Sums of squares for the gap of a spin-1 chain with a polarized valence bond

On an infinite chain with the spin-1 states |+⟩, |0⟩, |−⟩, Ω has amplitudes ⋯A(s₁)A(s₂)⋯, where
A(+) = [[0,6], [0,0]]
A(0) = [[1,0], [0,−3]]
A(−) = [[0,0], [−1,0]]
In H = Σhᵢ, each h = P₁ + 3P₂ + 2P₃ + 2P₄ + 3P₅ acts on 2 adjacent sites. The P's project on the spans of these orthogonal vectors (squared norms in brackets):
P₁: φ₁ = |++⟩ (1)
P₂: φ₂ = |−−⟩ (1)
P₃: φ₃ = |+0⟩ + 3|0+⟩ (10)
P₄: φ₄ = |+−⟩ + 6|00⟩ + 9|−+⟩ (118)
P₅: φ₅ = |0−⟩ + 3|−0⟩ (10)
Bound the bulk gap Δ.

All bounds are rounded outwards (lower ones down, upper ones up). The percentage width comes from the printed bounds, as does the percentage after “at least”, which is rounded down.

The entries of A(s₁)A(s₂) give the 2-site states that occur in Ω:
(1,1): −6|+−⟩ + |00⟩
(1,2): −18|+0⟩ + 6|0+⟩
(2,1): 3|0−⟩ − |−0⟩
(2,2): 9|00⟩ − 6|−+⟩
They span 4 of 9 dimensions. Products of length 2 span all 2×2 matrices and 3 sites have exactly 4 zero-energy states. So on any longer stretch those differ only by their end indices, and Ω is the infinite chain's only one.

The transfer map E(X) = ΣA(s)XA(s)ᵀ is [[1,36], [1,9]] on X₁₁,X₂₂ and −3 on X₁₂ (likewise transposed). From (x + 3)²(x² − 10x − 27) = 0 its top eigenvalue is λ = 5 + 2√13, with left eigenvector L = diag(1, 11.21) and right R = diag(1, 0.3114). The next in modulus is −3, so the correlation length is 0.712.

Upper bound. Superpose, with phases zˣ = e^(ikx), the states in which site x has B in place of A, where B(+) = e₂₂, B(0) = 0, B(−) = 0 in matrix units eᵢⱼ. A term of H feels only the copies with B under it, and each φ with N ≠ 0 contributes (from unrounded λ, L and R, here and below):
φ | N = ⟨φ|BA + zAB⟩ | weight × tr(N†LNR)/‖φ‖²
φ₁ | 6ze₁₂ | 11.211
φ₃ | (−3−9z)e₂₂ | 62.844 + 37.707 cos k
φ₄ | −e₂₁ | 0.19002
The sum 74.25 + 37.71 cos k, over λ²tr(LR) = 669.7, is the energy per site: 0.05456 at k = π. Copies 0,1,2,3 sites apart overlap by 0.0637, 0, 0, 0, and the Fourier sum of all overlaps is the squared norm per site, 0.06366. So Δ ≤ 0.858. The single mode Σₓe^(ikx)(Oₓ − ⟨O⟩)Ω with O = |+⟩⟨0| and k = π gives 0.895. Optimizing B on 1, 2, 3, 4, 5 sites (8, 24, 72, 216, 648 parameters, 3 s) gives Δ ≤ 0.858, 0.84443, 0.844099, 0.844090, 0.844089 at k = π.

A short certificate, checked exactly, is M = {h₁,h₂} + ΣᵢΣ_P aᵢ(P) g(P) Pᵢ ≥ 0, where h = Σg(P) P:
P | g | a₁, a₂ | g − Σa
P₁ | 1 | 0.28, 0.05 | 0.67
P₂ | 3 | 1.1, 1.23 | 0.67
P₃ | 2 | 0.62, 0.71 | 0.67
P₄ | 2 | 0.2, 1.13 | 0.67
P₅ | 3 | 0.62, 1.71 | 0.67
The anticommutators have total weight 1 at distance 1, as in H², and farther terms commute and have products ≥ 0. So the translates of M add up to at most H² − 0.67H, and Δ ≥ 0.67.

Lower bounds. Let εₘ be the least nonzero level of m consecutive terms with open ends. Terms more than 1 apart commute, so their products are ≥ 0, and ‖h‖ ≤ 3. Squaring the block and adding its translates, as Knabe did, then gives Δ ≥ (mεₘ − 3)/(m − 1). Gosset and Mozgunov's weights j(m + 1 − j) on the terms give (28/27)(ε₆ − 9/28) at m = 6. More flexibly, a semidefinite program makes Σᵢⱼhᵢhⱼ/(m − |i − j|) − γΣhᵢ/m + Y⊗1 − 1⊗Y ≥ 0 on the block, where Y acts on the excited states of m − 1 terms, within each class of strings that they connect. Over all translates Y cancels and only distant products are missing, so H² ≥ γH and Δ ≥ γ.
m | largest matrix | εₘ ≥ | Knabe | Gosset–Mozgunov | unknowns in Y | γ | seconds
2 | 7 | 0.8338 | none | none | 5 | 0.673 | 0.04
3 | 19 | 0.8277 | none | none | 59 | 0.8412 | 0.08
4 | 51 | 0.8173 | 0.0897 | 0.258 | 525 | 0.84389 | 0.3
5 | 141 | 0.8143 | 0.267 | 0.421 | 4407 | 0.844072 | 18
6 | 393 | 0.8125 | 3/8 | 0.509 | – | not run | 0.5

What mattered at m = 4. Each version of that inequality is limited by a worst block state (uncertified), whose products at distance 0, 1, … add up to about the best γ, in units of its energy. With Y = 0 it has 47, 25, 21, 7% of its energy on successive terms, whereas Y forces equal shares.
version | % of its energy in the leading parts of h | products by distance | γ
Y = 0 | P₁: 60, P₃: 40, the rest: <1 | 1.405, −0.766, 0.020, 0.0002 | 0.658
no products beyond distance 1 | P₃: 63, P₁: 31, P₄: 6, the rest: <1 | 1.695, −0.934 | 0.760
full | P₃: 68, P₁: 31, P₄: 1, the rest: <1 | 1.689, −0.878, 0.033, 0.001 | 0.84389
The best trial state puts 31, ≈0, 68, 1, <1% of its energy in P₁, P₂, P₃, P₄, P₅.

So 0.844072 ≤ Δ ≤ 0.844089, a width of 0.0020% of the upper bound. The level ε₆ ≤ 0.8126, with 63, 18, 11, 5, 2, 1% of its energy on successive terms, lies at least 3.7% below Δ: the ends put it inside the bulk gap. A ring of 9 sites has gap 0.887 (uncertified), but these bounds are for the infinite chain.